The 2pσ level of NLi⁹⁺ at R = 1.2 bohr

An electron in ℝ³ has H = −½Δ − 7/r_A − 3/r_B in atomic units, with A and B fixed 1.2 apart. In ξ = (r_A+r_B)/1.2 and η = (r_B−r_A)/1.2, 2pσ has axial angular momentum m = 0, no node in ξ and one node in η. We enclose the 2pσ eigenvalue E.

Bounds are rounded outwards (lower ones down, upper ones up). Gaps and percentages come from the printed numbers, unless stated otherwise.

At R = 0 the level is the 2p state of charge 10, at −25/2. 1sσ and 2pσ never cross, so at large R they end at −49/2 (n = 1 on A) and −49/8 (n = 2 on A), 2pσ with parabolic numbers n₁ = 0, n₂ = 1.

With E = −(25/18)p², 2r_Ar_B(H−E) splits into
X = −∂(ξ²−1)∂ + p²(ξ²−1) − 12ξ on ξ > 1 and Y = −∂(1−η²)∂ + p²(1−η²) − 4.8η on |η| < 1.
Let α be X's lowest eigenvalue, and β Y's second. Both grow with p, and they cancel at the p of 2pσ. So any p and λ with α ≥ λ ≥ −β prove E ≥ −(25/18)p², and the reverse inequalities prove the reverse.

For a lower bound take p = 2.84 and λ = −7.6, and put ν = 12/2p = 150/71 and x = 5.68(ξ−1). Expand in Laguerre functions, f = e^(−x/2) Σ cₖLₖ(x). X is the diagonal 11.36(k+1/2) − ν(ν−1) − 12, plus D†D with D = x d/dx + x/2 − 79/71. D†D is a sum of squares that link neighbouring k. Dropping the squares that reach k ≥ 2 can only lower X + 7.6. It leaves a diagonal tail ≥ 21.6 and this form, exact in the proof and rounded here:
−1.071c₀² + 10.29c₁² + (1.113c₀ + c₁)².
Gaussian elimination, here and below on the exact form, gives the pivots 0.167 (c₀), 3.89 (c₁). Each negative one counts an eigenvalue under λ, and with no negative pivot, α ≥ −7.6.

On series Σ (2l+1)uₗPₗ(η) of Legendre polynomials, Y − 7.6 has the form Σ [(2l+1)(l²+l−12.4)uₗ² + 4.8(l+1)(uₗ−uₗ₊₁)² + 8.0656(l+1)(l+2)(uₗ−uₗ₊₂)²/(2l+3)]. Dropping the squares that reach l ≥ 5 leaves a tail ≥ 17.6 and this symmetric 5×5 band matrix:
l | diagonal | to l+1 | to l+2 | pivot
0 | −2.223 | −4.8 | −5.377 | −2.22
1 | −7.121 | −9.6 | −9.679 | 3.24
2 | 11.20 | −14.4 | −13.83 | 23.0
3 | 40.48 | −19.2 | – | 8.52
4 | 101.4 | – | – | 24.1
With one negative pivot, β ≥ 7.6 and E ≥ −(25/18)(2.84)² ≥ −11.21.

For an upper bound keep every square, but set the coefficients with k ≥ 2 or l ≥ 5 to zero, which can only raise α and β. At p = 2.79, λ = −7.65 and ν = 200/93, X + 7.65 gives
−1.244c₀² + 9.916c₁² + (1.151c₀ + c₁)² + (0.1505c₁)²,
which is about −1.2 at (c₀, c₁) = (7, −1), so α < −7.65. Y − 7.65 gives Σ [(2l+1)(l²+l−12.45)uₗ² + 4.8(l+1)(uₗ−uₗ₊₁)² + 7.7841(l+1)(l+2)(uₗ−uₗ₊₂)²/(2l+3)]:
l | diagonal | to l+1 | to l+2 | pivot
0 | −2.461 | −4.8 | −5.189 | −2.46
1 | −7.609 | −9.6 | −9.341 | 1.75
2 | 10.28 | −14.4 | −13.34 | 21.1
3 | 57.09 | −19.2 | – | 0.956
4 | 145.7 | – | – | −600
With 2 negative pivots, β < 7.65 and E < −10.81.

Keeping N Laguerre and L Legendre terms, and tuning p, gives these bounds on E. The spreads are the distances between the two bounds on α, and on β, at the true p.
N | L | α spread | β spread | lower | upper | gap/(−E) | time
0 | 0 | – | – | −74.6 | none | – | 7 ms
2 | 3 | 0.0002 | 2 | −17.2 | −10.5 | 61% | 7 ms
2 | 5 | 0.0002 | 0.2 | −11.10 | −10.89 | 1.9% | 7 ms
2 | 7 | 0.0002 | 0.001 | −10.9042 | −10.9025 | 0.016% | 6 ms
3 | 9 | 1×10⁻⁶ | 2×10⁻⁶ | −10.9026492 | −10.9026452 | 3.7×10⁻⁵% | 6 ms
4 | 11 | 2×10⁻⁸ | 1×10⁻⁹ | −10.902645589 | −10.902645566 | 2.1×10⁻⁷% | 8 ms
The first row, with no squares, solves 2p + 6/p − 36/p² = 14.8. With long cuts but one whole group of squares omitted, the bound is −32.1 without p²(1−η²) (194% too low), −28.7 without 4.8(1−η) (163% too low) and −12.2 without D†D (12% too low).

Uncertified, the eigenfunctions of X and Y for 2pσ have ⟨ξ⟩ = 1.219, ⟨ξ²⟩ = 1.532, ⟨η⟩ = −0.432 and ⟨η²⟩ = 0.452. So ⟨1/r_A⟩ = (5/3)(1.219 − 0.432)/(1.532 − 0.452) = 1.21, ⟨1/r_B⟩ = (5/3)(1.219 + 0.432)/(1.532 − 0.452) = 2.55. Their unrounded values give ⟨−½Δ⟩ = 5.25 and, by the virial theorem, dE/dR = 4.7.

Changing the number of η nodes from 1, cuts that reach a gap of 0.01% before rounding give:
level | ξ, η nodes | p | N | L | E
1sσ | 0, 0 | 4.4 | 2 | 9 | [−27.006, −27.004]
2pσ | 0, 1 | 2.8 | 2 | 8 | [−10.903, −10.902]
3dσ | 0, 2 | 2.4 | 3 | 8 | [−7.7674, −7.7672]
4fσ | 0, 3 | 1.6 | 4 | 8 | [−3.5640, −3.5639]
5gσ | 0, 4 | 1.2 | 5 | 8 | [−2.0780, −2.0778]